The saturation field of the two-orbital Hubbard model on the two-leg ladder with flux π

Spin-½ electrons move on an infinite one-dimensional lattice with sites A and B in each cell. Each site i also has a second orbital, labelled i′. Each cell's bonds, with the far end's cell offset in brackets, are of two types:
  α: A–A(1), with t = 1, t′ = 0.5; B–B(1), with t = −1, t′ = −0.5
  β (rungs): A–B, with t = 1, t′ = 0.5
Each site has three bonds.

  H = Σ_bonds [−t T_ij − t′ T_i′j′] + Σ_sites [(U/2) q_i² + (U₂/2) q_i′² + ε′ q_i′ + U′ q_i q_i′],

with T_ij = Σ_σ (c†_iσ c_jσ + h.c.) and q_i = n_i − 1. Here U = 4, U₂ = 4, ε′ = 2 and U′ = 4. There are n = 2 electrons per site, or 4 per cell. A field adds −ω times the total Sᶻ. What is the least ω = ω_c at which the state with all spins up is a ground state?

Bounds are rounded outwards (lower ones down, upper ones up), and Lanczos's values of Δ up. Percentages come from the printed bounds.

A lower bound on ω_c. The polarized state cannot hop, and is an eigenstate of H with energy 0 per site. If one flipped spin changes H by Δ, a dilute gas of them wins for ω < −Δ. Apply S⁻_A − S⁻_B, summed over the cells R with phase exp(ikR) at k = π. Lanczos's recursion from this state has the diagonal elements 0, 4, 4, 4, 4 and squared couplings 12, 8/3, 28/3, 12/7. Two vectors give Δ = 2 − √(4 + 12) ≤ −2.0000, and further ones −2.1136, −2.1518 and −2.1543.
A larger basis has every configuration, up to translation, that H reaches in a few steps from a flip within one site. With 160 of them, the lowest Δ is about −2.706 at k = 0, −2.743 at π/6, −2.852 at π/3, −3.013 at π/2, −3.180 at 2π/3, −3.304 at 5π/6 and −3.349 at π. At k = π the proved bounds are:
steps | configurations | ω_c is at least
1 | 32 | 3.2787
2 | 64 | 3.3371
3 | 96 | 3.3486
4 | 128 | 3.3492
6 | 192 | 3.3493
Going on to 384 configurations adds nothing at this precision.
The flip can also fall apart. A hole at k = 0 changes H by at most −1.1180, and a distant down electron at k = 0 by at most −0.2360, so ω_c ≥ 1.354, which is no better.

An upper bound. Spread the terms of one cell of H − ωSᶻ − μ Σ (q_i + q_i′) over equivalent places in a cluster operator h, or in several (I, II, …). The whole is then a positive sum of symmetric copies of these, so if all spins up is lowest in each, it is an exact ground state. The table has the least ω for which this was proved, with each type of term's total shared equally and with the shares optimized. In equal sharing, each of several clusters counts once for every symmetric copy that it has per cell. All sites are equivalent. Symmetries may change signs of c, so within a type a hopping on a bond of opposite t counts with a minus sign. Sites are named by position, so B1 is site B of cell 1.
row | sites | bonds | equal weights | optimized | excess over 3.3493 | seconds
(a) | A0 B0; A0 A1 | 1β; 1α | 4.925 | 4.925 | 47% | 0.1
(b) | A0 B0 A1 | 1α 1β | 5.224 | 4.426 | 32% | 0.6
(c) | A0 B0 A1 B1 | 2α 2β | 3.906 | 3.906 | 17% | 15
(d) | A0 A1 B1 A2 | 2α 1β | 5.107 | 4.146 | 24% | 16

Row (a), with sites numbered from 1 as listed, has bonds β 12 in I and α 12 in II. At ω = 4.93 and μ = 0, take
  h on I = −T_12 − 0.5 T_1′2′ + 1.333(q_1² + q_2²)/2 + 1.333(q_1′² + q_2′²)/2 + 2.667(q_1 q_1′ + q_2 q_2′)/2 + 1.333(q_1′ + q_2′)/2 − 3.287(Sᶻ_1 + Sᶻ_2)/2 − 3.287(Sᶻ_1′ + Sᶻ_2′)/2.
  h on II = −2 T_12 − T_1′2′ + 2.667(q_1² + q_2²)/2 + 2.667(q_1′² + q_2′²)/2 + 5.333(q_1 q_1′ + q_2 q_2′)/2 + 2.667(q_1′ + q_2′)/2 − 6.573(Sᶻ_1 + Sᶻ_2)/2 − 6.573(Sᶻ_1′ + Sᶻ_2′)/2.
All spins up has −3.287 and −6.573. With Sᶻ lower by ½, 1, 3/2, … the lowest levels exceed that by about 0.32, 0.002, 0.36, 1.15, 2.00, 3.29, 5.25, 6.57 on I; 0.64, 0.004, 0.72, 2.29, 4.00, 6.58, 10.50, 13.15 on II. So ω_c ≤ 4.93. The table's 4.925 has a separate certificate, not shown, with less rounded coefficients.

Row (b) has bonds α 13, β 12. At ω = 4.43 and μ = 0.452, take
  h = −2 T_13 − T_1′3′ − T_12 − 0.5 T_1′2′ + 2.337 q_1² + 0.361 q_2² + 1.302 q_3² + 2.115 q_1′² + 0.582 q_2′² + 1.303 q_3′² + 5.873 q_1 q_1′ − 0.384 q_2 q_2′ + 2.511 q_3 q_3′ + 0.25 q_1′ + 1.784 q_2′ + 1.062 q_3′ + 0.701 q_1 − 1.273 q_2 − 0.332 q_3 − 3.455 Sᶻ_1 − 2.467 Sᶻ_2 − 2.938 Sᶻ_3 − 3.344 Sᶻ_1′ − 2.578 Sᶻ_2′ − 2.938 Sᶻ_3′.
All spins up has −8.86. The levels exceed that by about 0.001, 0.003, 0.09, 0.70, 0.97, 1.57, 3.47, 5.98, 8.82, 11.47, 15.09, 17.72. So ω_c ≤ 4.43. The table's 4.426 has a separate certificate.

Row (c) has bonds α 13 24, β 12 34. At ω = 3.91 and μ = 0.928, take
  h = −T_13 + T_24 − 0.5 T_1′3′ + 0.5 T_2′4′ − (T_12 + T_34)/2 − 0.5(T_1′2′ + T_3′4′)/2 + 2(q_1² + q_3²)/2 + 2(q_2² + q_4²)/2 + 2(q_1′² + q_3′²)/2 + 2(q_2′² + q_4′²)/2 + 4(q_1 q_1′ + q_3 q_3′)/2 + 4(q_2 q_2′ + q_4 q_4′)/2 + 1.072(q_1′ + q_3′)/2 + 1.072(q_2′ + q_4′)/2 − 0.928(q_1 + q_3)/2 − 0.928(q_2 + q_4)/2 − 3.91(Sᶻ_1 + Sᶻ_3)/2 − 3.91(Sᶻ_2 + Sᶻ_4)/2 − 3.91(Sᶻ_1′ + Sᶻ_3′)/2 − 3.91(Sᶻ_2′ + Sᶻ_4′)/2.
All spins up has −7.82. The levels exceed that by about 0.40, 0.002, 0.38, 0.06, 1.11, 1.82, 2.86, 3.60, 4.81, 5.73, 6.97, 7.88, 10.15, 11.73, 14.08, 15.64. So ω_c ≤ 3.91. The table's 3.906 has a separate certificate.

Result: 3.3493 ≤ ω_c ≤ 3.906. So no larger complex can lie more than 0.5567 per flip below the best of the trial states. The upper bound comes from the separate certificate for row (c).